16 spin-polarized fermions on Haldane's sphere at 2l = 42 with Gaussian repulsion

N = 16 spin-polarized fermions share the 43 orbitals of one Landau level on a sphere, a finite shell with l = 21. That is the value 2l = (5/2) N + 2 of the conjugate Read–Rezayi ν = 2/5 state. With n_m the number of pairs of angular momentum 2l − m (m odd), and Haldane's pseudopotentials V_m as coefficients,
H = 0.687 n₁ + 0.478 n₃ + 0.337 n₅ + 0.24 n₇ + 0.174 n₉ + 0.128 n₁₁ + 0.096 n₁₃ + 0.072 n₁₅ + 0.056 n₁₇ + 0.044 n₁₉ + 0.035 n₂₁ + 0.028 n₂₃ + 0.023 n₂₅ + 0.02 n₂₇ + 0.017 n₂₉ + 0.015 n₃₁ + 0.013 n₃₃ + 0.012 n₃₅ + 0.011 n₃₇ + 0.011 n₃₉ + 0.011 n₄₁.
These are the rounded values for exp(−r²/18) in the n = 0 Landau level, with r the chord in magnetic lengths ℓ and radius √21. There is no neutralizing background. Bound the ground-state energy E.

Bounds are rounded outwards (lower ones down, upper ones up), and the certificate's constant down. Gaps come from the printed numbers, and the shares of the excess are rounded to sum to 100%.

The 21 numbers n_m ≥ 0 sum to 120. Spread evenly over the pair states they give 23.502, the mean energy of all 2.6×10¹¹ states. The occupations 1100000000001111111100000000000001111110000 of the L_z orbitals give E ≤ 20.833. An unrestricted determinant (0.9 s) gives E ≤ 20.558. Gaps to the best upper bound are given as shares of the 2.944 gained below that mean.

Minimizing ⟨H⟩ over mean n_m, under conditions that every state obeys, bounds E from below. The rank-k density multipole has the square G_k = 16 + 2 Σ R_k(m) n_m ≥ 0, where the 6j symbol in R_k(m) = 43(−1)^m{21 21 42−m; 21 21 k} makes it a polynomial in x = (42 − m)(43 − m)/924 − 1: R₁ = x, R₂ = (924 x² + x − 308)/615.
With G₁ alone, the minimum 11.328 has n₁₃ = 112 and n₁₅ = 8, where R₁ ≈ −0.058, −0.182 and G₁ = 0. Dually, with rounded multipliers, every V_m ≥ 0.1073 + 0.1945 R₁, and Σ R_k n_m ≥ −8, so E ≥ 120·0.1073 − 8·0.1945 ≥ 11.320.
With G₁ and G₂ alone, the minimum 16.968 has n₇ ≈ 13.56, n₉ ≈ 76.96 and n₄₁ ≈ 29.48, where R₂ ≈ −0.302, −0.431, 0.994 and G₁ = G₂ = 0. Dually, again with rounded multipliers, every V_m ≥ 0.1721 + 0.3112 R₁ + 0.1503 R₂, so E ≥ 120·0.1721 − 8·0.4615 ≥ 16.960.
With G₁, …, G₃ alone, the minimum 19.471 has n₅ ≈ 30.34, n₇ ≈ 32.31, n₂₃ ≈ 34.74 and n₂₅ ≈ 22.61, where R₃ ≈ −0.429, −0.428, 0.375, 0.257 and G₁ = G₂ = G₃ = 0.
With G₁, …, G₄ alone, the minimum 19.912 has n₃ ≈ 7.54, n₅ ≈ 37.85, n₁₅ ≈ 37.73, n₂₃ ≈ 25.38 and n₃₇ ≈ 11.50, where R₄ ≈ −0.423, −0.331, 0.261, −0.399, 0.697 and G₁ = G₂ = G₃ = G₄ = 0.
Each row gives the bound, and the multipole that its minimum violates most, both from unrounded n_m.
conditions | E ≥ | gap | worst multipole | time
G_k, k ≤ 1 | 11.328 | 314% | G₂ = −102 | <1 ms
G_k, k ≤ 2 | 16.968 | 122% | G₃ = −100 | 1 ms
G_k, k ≤ 3 | 19.471 | 37% | G₄ = −55 | 2 ms
G_k, k ≤ 4 | 19.912 | 22% | G₁₆ = −22 | 3 ms
G_k, k ≤ 5 | 19.925 | 22% | G₂₅ = −20 | 3 ms
G_k, k ≤ 6 | 19.925 | 22% | G₂₅ = −20 | 3 ms
G_k, k ≤ 8 | 19.925 | 22% | G₂₅ = −20 | 4 ms
G_k, k ≤ 10 | 19.925 | 22% | G₂₅ = −20 | 6 ms
G_k, k ≤ 12 | 19.925 | 22% | G₂₅ = −20 | 8 ms
G_k, k ≤ 16 | 19.929 | 21% | G₂₁ = −17 | 30 ms
G_k, k ≤ 20 | 19.929 | 21% | G₂₁ = −17 | 60 ms
G_k, k ≤ 28 | 19.935 | 21% | G₃₂ = −8.1 | 0.1 s
G_k, k ≤ 42 | 19.937 | 21% | all ≥ 0 | 0.2 s
Onsager's choice, subtracting the potential's own multipole expansion, gives 19.884 (gap 23%).

A rounded certificate for the full linear program subtracts
0.1792 G₁ + 0.1106 G₂ + 0.0411 G₃ + 0.0102 G₄ + 0.0015 G₅ + 0.0003 G₁₂ + 0.0004 G₁₃ + 0.0002 G₂₀ + 0.0005 G₂₁ + 0.0003 G₃₂
from H, leaving the constant −5.508800 and pair energies ≥ 0.211919. So E ≥ 120·0.211919 − 5.508800 ≥ 19.921. The best trial state's excess of 0.637 over that sits, by unrounded values, in G₂ (36%), G₃ (25%), G₁ (21%) and G₄ (9%), with the other 9% in smaller terms. The unrounded certificate, which isn't printed, proves the stronger 19.937.

For cubic O, O†O + OO† has no three-body part, so it constrains the n_m too. Its positivity for O = a†a†a† (T1: 59 blocks up to 7×7, 0.3 s) gives 19.938 (gap 21%). Adding O = a†a†a (T2: 63 blocks up to 21×21, 0.7 s) gives 20.046 (gap 17%). In all, 20.046 ≤ E ≤ 20.558, with the lower bound from the run with T2, whose own certificate isn't printed.

The mean n_m for m ≤ 19 at each optimum, and the structure factor from all the unrounded n_m (uncertified):
m | x | spread evenly | linear program | + T1, T2 | best trial
1 | 0.86 | 11.03 | 0 | 1.63 | 3.74
3 | 0.69 | 10.50 | 17.12 | 13.67 | 12.37
5 | 0.52 | 9.97 | 7.22 | 13.80 | 13.85
7 | 0.36 | 9.44 | 24.63 | 11.26 | 9.90
9 | 0.21 | 8.90 | 3.13 | 8.43 | 7.27
11 | 0.07 | 8.37 | 0 | 6.82 | 6.86
13 | −0.06 | 7.84 | 0 | 6.57 | 7.67
15 | −0.18 | 7.31 | 18.18 | 7.32 | 8.61
17 | −0.30 | 6.78 | 12.42 | 7.61 | 8.67
19 | −0.40 | 6.25 | 0 | 7.54 | 7.58
G_k/16 for k = 1, …, 12, linear program: 0, 0, 0, 0, 0, 2.48, 1.32, 0.93, 0.64, 1.34, 2.85, 0.
+ T1, T2: 0.00, 0.01, 0.04, 0.16, 0.55, 1.63, 1.22, 1.19, 1.12, 1.01, 0.94, 0.80.
Best trial: 0.05, 0.13, 0.24, 0.37, 0.49, 1.17, 1.56, 0.87, 0.95, 0.89, 0.83, 0.81.

Adding ⟨H⟩ ≤ 20.559 (just above the upper bound) and extremizing each quantity proves that every ground state has ⟨n₁⟩ ≤ 11.56, ⟨n₃⟩ ≤ 23.15, 1.16 ≤ ⟨G₇⟩ ≤ 48.69 and G₁ ≤ 2.88. As L(L + 1) = 462 G₁, its angular momentum is L ≤ 35, out of a possible 216.